The dipole moment μ_z of cyanogen bromide from density matrices under an energy cap

Cyanogen bromide, BrCN, is linear, in the order Br–C–N along z. It has Br–C = 1.79 Å and C–N = 1.16 Å. Ĥ is the Coulomb Hamiltonian of 10 electrons (38 more are frozen) in 9 orbitals: 12σ² 4π⁴ 5π⁴ of Hartree–Fock (RHF) in cc-pVDZ, and the 4 virtual combinations closest to the STO-3G space. Its rounded integrals define a finite-basis problem, not the continuum one. Energies are in mEh, with totals counted from E(RHF) = −2664.673 Eh. The Fock levels are 12σ −578 (83% on N), 4π −555 (41% on Br), 5π −446 (56% on Br), 13σ 217 (51% on Br), 6π 289 (51% on C) and 14σ 1135 (53% on C). Percentages are uncertified weights of orbitals on atoms and, below, of vectors in excitations i → a of the RHF determinant (only the largest are listed).

ψ is the lowest of 1386 ¹A₁ states (in C₂v), and A is the dipole moment μ_z, Σqz over all charges q, about the centre of nuclear charge (in D). Operators are projected on these states. Enclose ⟨A⟩ in ψ by semidefinite programs over the 504 elements of the one- and two-electron density matrices, given the electron number N, the spin S and an upper bound U on the energy. Bounds are rounded outwards. Widths are taken from the printed bounds; other table entries, intermediate steps and diagnostics use unrounded values.

The one-electron matrix of A has the rounded eigenvalues −11.65, −11 (×2), −7.42, −5.43 (×2), 0.28, 3.11 (×2), and the frozen electrons add 40.03. Filling the unrounded ones from either end with 5 pairs gives A₋ = −53 ≤ A ≤ A₊ = 31.4. Shell by shell, RHF gives 40.028 (frozen electrons) − 2×10.403 (12σ) − 4×3.268 (4π) − 4×2.341 (5π) ≈ −3.21. Every state has ⟨O†O⟩ ≥ 0 for O ~ aa (D), a†a† (Q) and a†a (G), and ⟨O†O + OO†⟩ ≥ 0 for aaa (T1) and a†aa (T2). For O ~ a†a that keep its spin and spatial symmetry, the eigenstate ψ also obeys 9 Brillouin equations ⟨[Ĥ, O]⟩ = 0 (B) and, being the lowest, stability, ⟨[O†, [Ĥ, O]]⟩ ≥ 0 (St). So ⟨A⟩ lies between the extremes of A over all density matrices that pass these tests and have ⟨Ĥ⟩ ≤ U; no gap is needed. With U = −98.41, from full CI, verified dual solutions give these intervals, whose widths are in units of 0.240, the distance from RHF's −3.213 to the uncertified true −2.973:
conditions | largest block | seconds | energy ≥ | ⟨A⟩ | width
D and occupations ≤ 2 | 18 | 0.39 | −5605 | [−41.8, 26.7] | 290
DQ | 18 | 0.49 | −670 | [−18.6, 11.9] | 130
DQG | 27 | 1.9 | −106.0 | [−4.4, −1.6] | 12
DQG + B | 27 | 1.3 | −106.0 | [−3.44, −2.53] | 3.8
DQG + T1 + T2 | 189 | 77 | −99.21 | [−3.40, −2.55] | 3.5
DQG + T1 + T2 + B | 189 | 76 | −99.21 | [−3.09, −2.86] | 0.96

B removes 68% of the DQG width. It cannot raise the energy bound, since the relaxed set is closed under orbital rotations. T1 and T2 take the distance from that bound to U from 7.59 to 0.8, for which a square-root law predicts a width of 2.8×√(0.8/7.59) ≈ 0.91; it is 0.85. Keeping occupations between 0 and 2, DQG + B gives [−3.7, −2.2] without D, [−3.9, −2.2] without Q and [−17.3, 9.0] without G.

On states of this N and S, with the squares O†O sorted by O's spin, the DQG certificates read, with rounded multipliers, A + 4.4 ⪰ 0.0910(U − Ĥ) + squares, whose mean in ψ includes 71% from singlet G, 12% from triplet G and 6.2% from singlet Q; and −1.6 − A ⪰ 0.0886(U − Ĥ) + squares, whose mean in ψ includes 71% from singlet G, 12% from triplet G and 5.8% from singlet D. DQG's extreme one-electron density matrices (uncertified) differ most in:
element | of A | at the minimum | in ψ | at the maximum
12σ–13σ | 2.36 | −0.036 | 0.027 | 0.127
5π–6π | 3.14 | −0.083 | −0.002 | 0.055
4π–6π | 0.92 | 0.021 | 0.001 | 0.004
12σ | −10.4 | 1.983 | 1.985 | 1.969
The minimum has |⟨[Ĥ, O]⟩| = 140 for the rotation of 5π into 6π, and a violated doublet T2 condition, led by a†(12σ) a(12σ) a(6π). The maximum has |⟨[Ĥ, O]⟩| = 130 for the rotation of 12σ into 13σ, and a violated doublet T2 condition, led by a†(12σ) a(12σ) a(6π).

Looser caps give these intervals, beside the extremes over genuine states under the same cap:
cap U | all ¹A₁ states (uncertified) | DQG | DQG + B | DQG + B + St
none | – | [−53.0, 31.4] | [−51.1, 25.7] | [−26.8, 12.3]
0 (RHF) | [−8.1, 2.0] | [−8.5, 2.3] | [−5.6, −0.6] | [−5.6, −0.6]
−92.7 (CISD) | [−4.1, −1.8] | [−4.8, −1.1] | [−3.7, −2.3] | [−3.7, −2.3]
−98.41 (full CI) | [−3.006, −2.940] | [−4.4, −1.6] | [−3.44, −2.53] | [−3.44, −2.53]

Under the RHF and CISD caps, DQG + B gives a narrower interval than perfect knowledge of which density matrices belong to states would. With no cap, B and St leave 46% of DQG's interval, and B alone 91%. The RHF value, −3.213, is first excluded by DQG + T1 + T2 + B, and that proves that correlation in this space raises ⟨A⟩ by 0.12 to 0.36 D. ⟨A⟩ is negative, as DQG is the first to prove, so that the N end is the negative one.